He₂³⁺ at a bond length of 0.5 in a magnetic field of 20: a two-sided bound from Temple's inequality, and the terms that raise the lower bound

An electron moves around two fixed nuclei on the z axis: A, of charge 2, at z = −0.25, and B, of charge 2, at z = 0.25. Its distances are a from A, b from B and ρ from the axis. A magnetic field of strength 20 is parallel to z. In the symmetric gauge, and with spin left out, it adds 20²/8 times the squared distance from the axis. E is the lowest level with angular momentum 0 about the z axis. In atomic units, without the constant Coulomb energy between A and B,
  H = −∇²/2 + V, with V = −2/a − 2/b + 50ρ².
The task is to bound E from both sides, without a basis set. Proved bounds are rounded outwards at each step, starting from unrounded values. The window and the final percentages come from the printed energies, and a number after “at most” is rounded up.

Use the prolate spheroidal coordinates λ = 2(a + b) and μ = 2(a − b), and let p = λ² − μ², so that λ ≥ 1, −1 ≤ μ ≤ 1 and V = 25(1 − μ²)(λ² − 1)/8 − 16λ/p. The lowest state is unique and has no nodes, so it is a function of λ and μ that is even in μ. With Δ = ∇²,
  |∇λ|² = 16(λ² − 1)/p, |∇μ|² = 16(1 − μ²)/p, ∇λ·∇μ = 0, Δλ = 32λ/p, Δμ = −32μ/p.

Let E₁ be the next level among states of this form, or the start of their continuum if there is none. On these states (H − E)(H − E₁) ≥ 0, as no level lies between. For a trial state with mean ⟨H⟩ < E₁ and variance σ² = ⟨H²⟩ − ⟨H⟩², that gives
  ⟨H⟩ − σ²/(E₁ − ⟨H⟩) ≤ E ≤ ⟨H⟩ (Temple's inequality).
E₁ may be replaced by a proved lower bound that is still above ⟨H⟩, but not by a variational estimate, which is too high. So first bound E₁ from below.

Share the kinetic energy between K = −κ∇²/2 − 2/a − 2/b and L = −η²∇²/2 + 50ρ², with κ + η² = 1.
Take K first. In every state of this symmetry ⟨1/a⟩ = ⟨1/b⟩, so both nuclei may be put at A. Dropping the condition on parity can then only lower each level. The result is hydrogen-like, with levels −8/(κn²), and among all states with this angular momentum about the axis there is one with n = 1 below those with n = 2. So its two lowest levels are at least K₀ = −8/κ and K₁ = −2/κ.
Now take L. This is an oscillator with frequencies 10η across the axis and 0 along it. Motion along the axis is free, so the spectrum is continuous from its lowest point. So its two lowest levels are at least L₀ = 10η and L₁ = 10η.
By Weyl's inequality, E₁ is at least K₁ + L₀ and at least K₀ + L₁. Scan η from 0 to 0.95 in steps of 0.05. Some of the results, including the best, are:
  η | K₁ + L₀ | K₀ + L₁
  0 | −2.00 | −8.00
  0.3 | 0.80 | −5.80
  0.6 | 2.87 | −6.50
  0.9 | −1.53 | −33.11
  0.7 | 3.07 | −8.69
The best is η = 0.7, which proves E₁ ≥ 3.07.

So use E₁ ≥ 3.07. Now take ψ = P exp(−S). For any function g,
  H(g exp(−S)) = (Wg + ∇S·∇g − Δg/2) exp(−S), with W = V + ΔS/2 − |∇S|²/2.
The variance is the mean square of Hψ/ψ − ⟨H⟩, the deviation of the local energy. Each round shows how much of it lies in a few regions, but chooses its term by scanning a fixed list of 16 terms for P and 4 for S. A constant in a denominator is tried at two values, and the better is used. Terms are ranked by the lower bound that they give. The best term, one of the next four, the one with the lowest ⟨H⟩ and a few drawn at random are shortlisted and optimized more thoroughly, and the best of them is kept. A large variational calculation, which is no part of the proof, is done first to set the regions and the constants, to measure gains and to judge when to stop.
The tables below are only computed. Those of the shortlists use unrounded values, and leave out near-ties with the best. For each state that is kept, P is optimized again after S is rounded, and ⟨H⟩ and σ² are enclosed by quadrature with rigorous error bounds.

Start with S = 1.35λ and P = 1. The local energy is
  W = −14.58(λ² − 1)/p + 3.125(1 − μ²)(λ² − 1) + 5.6λ/p,
so its mean and variance follow from those of its terms, which are shown rounded:
  term | mean | covariances with the terms so far
  (λ² − 1)/p | 0.60359 | 0.06799
  (1 − μ²)(λ² − 1) | 1.4193 | 0.2407, 3.411
  λ/p | 0.81485 | −0.0510, −0.4158, 0.2284
Then ⟨H⟩ ≈ 0.198 and σ² ≤ 26.8. Temple's correction is at most 26.8/2.87 ≤ 9.34, which proves −9.15 ≤ E ≤ 0.20.

Round 1. Of four regions, which may overlap, those with the most variance are:
  region | probability | share of σ² | mean deviation there
  min(a, b) < 0.12 | 7% | 18% | 3.8
  λ < 1.1 | 11% | 22% | 5.8
  λ > 2.6 | 7% | 42% | 7
With S = αλ, some shortlisted terms for P have these values of ∇S·∇g − Δg/2:
  g = 1/λ: (16/λ³ + 16α/λ² − 16α)/p
  g = λμ⁴: (48λ(3μ⁴ − 2μ²) + 16αμ⁴(λ² − 1))/p
  g = λ(1 − μ²)(λ² − 1): (16(3λ − 5λ³ − λμ² + 3λ³μ²) + 16α(1 − 4λ² − μ² + 3λ⁴ + 4λ²μ² − 3λ⁴μ²))/p
With all the parameters optimized again for each shortlisted term:
  term | its coefficient | ⟨H⟩ | σ² | lower bound
  1/λ in P | −0.42 | −0.005 | 13.0 | −4.24
  λμ⁴ in P | no gain (meaning under about 1% of what is left to gain)
  λ(1 − μ²)(λ² − 1) in P | −0.0092 | −0.073 | 17.3 | −5.57
  λμ² in S | −0.12 | −0.056 | 25.7 | −8.27
  (1 − μ²)(λ² − 1) in S | 0.19 | −0.600 | 2.49 | −1.28
Keep (1 − μ²)(λ² − 1) in S. Rounded, S = 0.83λ + 0.19(1 − μ²)(λ² − 1) and P = 1.
Then ⟨H⟩ ≈ −0.5992 and σ² ≤ 2.51. Temple's correction is at most 2.51/3.66 ≤ 0.686, which proves −1.286 ≤ E ≤ −0.599.

Round 2. Of four regions, which may overlap, those with the most variance are:
  region | probability | share of σ² | mean deviation there
  min(a, b) < 0.12 | 7% | 34% | −1.8
  λ < 1.1 | 9% | 44% | 1.9
  λ > 2.6 | 9% | 14% | 1.3
With S = αλ + β(1 − μ²)(λ² − 1), some shortlisted terms for P have these values of ∇S·∇g − Δg/2:
  g = λ³: (48(λ − 2λ³) + 48α(λ⁴ − λ²) − 96β(λ³ − λ⁵ − λ³μ² + λ⁵μ²))/p
  g = λ(1 − μ²)(λ² − 1): (16(3λ − 5λ³ − λμ² + 3λ³μ²) + 16α(1 − 4λ² − μ² + 3λ⁴ + 4λ²μ² − 3λ⁴μ²) + 32β(λ − 4λ³ + 3λ⁵ + 4λ³μ² − λμ⁴ − 4λ⁵μ² + λ⁵μ⁴))/p
  g = μ⁶: (48(7μ⁶ − 5μ⁴) + 192β(λ² − 1)(μ⁸ − μ⁶))/p
With all the parameters optimized again for each shortlisted term:
  term | its coefficient | ⟨H⟩ | σ² | lower bound
  λ³ in P | −0.0060 | −0.5904 | 2.09 | −1.161
  λ(1 − μ²)(λ² − 1) in P | −0.011 | −0.6050 | 2.06 | −1.166
  (1 − μ²)²(λ² − 1)² in P | −0.0024 | −0.6028 | 2.21 | −1.205
  1/(3 + λ + μ) + 1/(3 + λ − μ) in P | −4.8 | −0.6037 | 0.840 | −0.832
  λμ² in S | −0.091 | −0.5854 | 1.40 | −0.969
  μ⁶ in P | 0.038 | −0.6057 | 1.71 | −1.071
Keep 1/(3 + λ + μ) + 1/(3 + λ − μ) in P, although μ⁶ in P gives a lower ⟨H⟩. Rounded, S = 0.32λ + 0.21(1 − μ²)(λ² − 1) and P = 1 − 4.8(1/(3 + λ + μ) + 1/(3 + λ − μ)).
Then ⟨H⟩ ≈ −0.6003 and σ² ≤ 0.855. Temple's correction is at most 0.855/3.67 ≤ 0.233, which proves −0.834 ≤ E ≤ −0.600.

Round 3. Of four regions, which may overlap, those with the most variance are:
  region | probability | share of σ² | mean deviation there
  λ < 1.1 | 8% | 10% | 1.0
  λ > 2.6 | 11% | 53% | 1.7
  μ² < 0.008 | 7% | 5% | −0.03
With S = αλ + β(1 − μ²)(λ² − 1), some shortlisted terms for P have these values of ∇S·∇g − Δg/2:
  g = λ²μ²: (16(μ² − λ²) + 32α(λ³μ² − λμ²))/p
  g = 1/(1 + λ): (−16α(λ² − 1)/(1 + λ)² + 16λ/(1 + λ)² − 32βλ(1 − μ²)(λ² − 1)/(1 + λ)² − 16(λ² − 1)/(1 + λ)³)/p
With all the parameters optimized again for each shortlisted term:
  term | its coefficient | ⟨H⟩ | σ² | lower bound
  μ⁶ in P | 0.0068 | −0.6079 | 0.814 | −0.829
  μ² in S | −0.17 | −0.6343 | 0.510 | −0.772
  λ²μ² in P | −0.0033 | −0.6096 | 0.677 | −0.793
  1/(1 + λ) in P | −8.0 | −0.6376 | 0.320 | −0.724
Keep 1/(1 + λ) in P. Rounded, S = 0.77λ + 0.2(1 − μ²)(λ² − 1) and P = 1 + 12.5(1/(3 + λ + μ) + 1/(3 + λ − μ)) − 8/(1 + λ).
Then ⟨H⟩ ≈ −0.63780 and σ² ≤ 0.322. Temple's correction is at most 0.322/3.70 ≤ 0.0871, which proves −0.7250 ≤ E ≤ −0.6378.

Round 4. Of four regions, which may overlap, those with the most variance are:
  region | probability | share of σ² | mean deviation there
  min(a, b) < 0.12 | 7% | 9% | 0.04
  λ < 1.1 | 8% | 8% | −0.39
  λ > 2.6 | 9% | 53% | 0.8
With S = αλ + β(1 − μ²)(λ² − 1), some shortlisted terms for P have these values of ∇S·∇g − Δg/2:
  g = 1/λ: (16/λ³ + 16α/λ² + 32β/λ − 16α − 32βλ − 32βμ²/λ + 32βλμ²)/p
  g = λ: (16α(λ² − 1) − 16λ + 32βλ(1 − μ²)(λ² − 1))/p
  g = λμ⁴: (48λ(3μ⁴ − 2μ²) + 96βλ(λ² − 1)(μ⁶ − μ⁴) + 16αμ⁴(λ² − 1))/p
  g = μ²: (16(3μ² − 1) + 64β(λ² − 1)(μ⁴ − μ²))/p
With all the parameters optimized again for each shortlisted term:
  term | its coefficient | ⟨H⟩ | σ² | lower bound
  μ⁶ in P | −0.042 | −0.63706 | 0.311 | −0.7210
  1/λ in P | 0.51 | −0.64665 | 0.136 | −0.6831
  λ in P | −0.60 | −0.64820 | 0.0903 | −0.6725
  λμ⁴ in P | 0.059 | −0.63699 | 0.252 | −0.7050
  μ² in P | 0.10 | −0.64456 | 0.165 | −0.6890
Keep λ in P. Rounded, S = 1.24λ + 0.2(1 − μ²)(λ² − 1) and P = 1 − 2.18(1/(3 + λ + μ) + 1/(3 + λ − μ)) + 0.14/(1 + λ) − 0.592λ.
Then ⟨H⟩ ≈ −0.64815 and σ² ≤ 0.0931. Temple's correction is at most 0.0931/3.71 ≤ 0.0251, which proves −0.6733 ≤ E ≤ −0.6481.

Round 5. Of four regions, which may overlap, those with the most variance are:
  region | probability | share of σ² | mean deviation there
  min(a, b) < 0.12 | 7% | 17% | −0.20
  λ < 1.1 | 8% | 11% | 0.02
  λ > 2.6 | 8% | 16% | 0.08
With all the parameters optimized again for each shortlisted term:
  term | its coefficient | ⟨H⟩ | σ² | lower bound
  λ²μ² in P | −0.011 | −0.64831 | 0.0822 | −0.6704
  1/(1 + λ + μ) + 1/(1 + λ − μ) in P | 0.061 | −0.64874 | 0.0564 | −0.6639
  λμ⁴ in P | 0.0062 | −0.64835 | 0.0792 | −0.6696
  μ² in P | −0.079 | −0.64848 | 0.0676 | −0.6667
  λ(1 − μ²)(λ² − 1) in P | −0.037 | −0.64844 | 0.0659 | −0.6662
  (1 − μ²)(λ² − 1)/λ in P | 0.016 | −0.64839 | 0.0741 | −0.6683
Keep 1/(1 + λ + μ) + 1/(1 + λ − μ) in P. Rounded, S = 1.3λ + 0.196(1 − μ²)(λ² − 1) and P = 1 − 1.875(1/(3 + λ + μ) + 1/(3 + λ − μ)) − 0.06/(1 + λ) − 0.43λ + 0.06(1/(1 + λ + μ) + 1/(1 + λ − μ)).
Then ⟨H⟩ ≈ −0.64871 and σ² ≤ 0.0572. Temple's correction is at most 0.0572/3.71 ≤ 0.0155, which proves −0.6643 ≤ E ≤ −0.6487.

Round 6. Of four regions, which may overlap, those with the most variance are:
  region | probability | share of σ² | mean deviation there
  λ < 1.1 | 8% | 9% | −0.01
  λ > 2.6 | 8% | 26% | −0.02
  μ² < 0.008 | 8% | 10% | 0.16
With S = αλ + β(1 − μ²)(λ² − 1), some shortlisted terms for P have these values of ∇S·∇g − Δg/2:
  g = 1/λ²: (−48(λ² − 1)/λ⁴ − 32α(λ² − 1)/λ³ + 32/λ² − 64β(1 − μ²)(λ² − 1)/λ²)/p
  g = μ⁴: (32(5μ⁴ − 3μ²) + 128β(λ² − 1)(μ⁶ − μ⁴))/p
With all the parameters optimized again for each shortlisted term:
  term | its coefficient | ⟨H⟩ | σ² | lower bound
  λ(1 − μ²)(λ² − 1) in P | 0.011 | −0.64903 | 0.0423 | −0.6604
  (1 − μ²)²(λ² − 1)² in P | 0.0010 | −0.64900 | 0.0442 | −0.6609
  1/λ² in P | 0.010 | −0.64872 | 0.0553 | −0.6636
  μ⁴ in P | 0.0016 | −0.64880 | 0.0550 | −0.6636
Keep λ(1 − μ²)(λ² − 1) in P. Rounded, S = 1.29λ + 0.155(1 − μ²)(λ² − 1) and P = 1 − 1.935(1/(3 + λ + μ) + 1/(3 + λ − μ)) − 0.04/(1 + λ) − 0.414λ + 0.07(1/(1 + λ + μ) + 1/(1 + λ − μ)) + 0.0105λ(1 − μ²)(λ² − 1).
Then ⟨H⟩ ≈ −0.64901 and σ² ≤ 0.0431. Temple's correction is at most 0.0431/3.71 ≤ 0.0117, which proves −0.6608 ≤ E ≤ −0.6490.

Round 7. Of four regions, which may overlap, those with the most variance are:
  region | probability | share of σ² | mean deviation there
  min(a, b) < 0.12 | 7% | 16% | 0.12
  λ < 1.1 | 8% | 17% | 0.05
  λ > 2.6 | 8% | 20% | −0.01
With S = αλ + β(1 − μ²)(λ² − 1), some shortlisted terms for P have these values of ∇S·∇g − Δg/2:
  g = λμ²: (16λ(2μ² − 1) + 32βλ(λ² − 1)(μ⁴ − μ²) + 16αμ²(λ² − 1))/p
  g = 1/(3 + λ): (−16α(λ² − 1)/(3 + λ)² + 16λ/(3 + λ)² − 32βλ(1 − μ²)(λ² − 1)/(3 + λ)² − 16(λ² − 1)/(3 + λ)³)/p
With all the parameters optimized again for each shortlisted term:
  term | its coefficient | ⟨H⟩ | σ² | lower bound
  μ² in S | −0.027 | −0.64902 | 0.0388 | −0.6594
  λμ² in P | −0.018 | −0.64902 | 0.0351 | −0.6585
  1/(3 + λ) in P | −6.1 | −0.64919 | 0.0335 | −0.6582
  μ² in P | −0.22 | −0.64913 | 0.0317 | −0.6577
Keep μ² in P, although 1/(3 + λ) in P gives a lower ⟨H⟩. Rounded, S = 1.23λ + 0.15(1 − μ²)(λ² − 1) and P = 1 − 1.8(1/(3 + λ + μ) + 1/(3 + λ − μ)) − 1.1/(1 + λ) − 1.34λ + 0.075(1/(1 + λ + μ) + 1/(1 + λ − μ)) + 0.048λ(1 − μ²)(λ² − 1) − 0.18μ².
Then ⟨H⟩ ≈ −0.649115 and σ² ≤ 0.0325. Temple's correction is at most 0.0325/3.71 ≤ 0.00877, which proves −0.65789 ≤ E ≤ −0.64911.

Round 8. Of four regions, which may overlap, those with the most variance are:
  region | probability | share of σ² | mean deviation there
  min(a, b) < 0.12 | 7% | 5% | −0.02
  λ > 2.6 | 8% | 36% | 0.05
  μ² < 0.008 | 8% | 7% | 0.10
With all the parameters optimized again for each shortlisted term:
  term | its coefficient | ⟨H⟩ | σ² | lower bound
  λμ² in S | 0.082 | −0.64948 | 0.0181 | −0.6543
  μ⁴ in S | 0.0077 | −0.64922 | 0.0273 | −0.6566
  μ⁶ in P | −0.011 | −0.64918 | 0.0296 | −0.6571
  λμ² in P | −0.049 | −0.64930 | 0.0259 | −0.6563
  λμ⁴ in P | −0.013 | −0.64925 | 0.0253 | −0.6561
Keep λμ² in S. Rounded, S = 0.85λ + 0.182(1 − μ²)(λ² − 1) + 0.08λμ² and P = 1 − 1.54(1/(3 + λ + μ) + 1/(3 + λ − μ)) + 0.17/(1 + λ) − 0.075λ + 0.058(1/(1 + λ + μ) + 1/(1 + λ − μ)) − 0.002λ(1 − μ²)(λ² − 1) + 0.098μ².
Then ⟨H⟩ ≈ −0.649465 and σ² ≤ 0.0184. Temple's correction is at most 0.0184/3.71 ≤ 0.00496, which proves −0.65443 ≤ E ≤ −0.64946.
Only eight rounds were planned, so stop here.

The window is 0.0050 wide, at most 4.7×10⁻⁴ of the binding energy below the continuum at 10. The large variational calculation gives E ≈ −0.64971 and E₁ ≤ 7.63 (computed). So 95% of the window lies below E, and a better bound on E₁ could cut Temple's correction by at most 56%.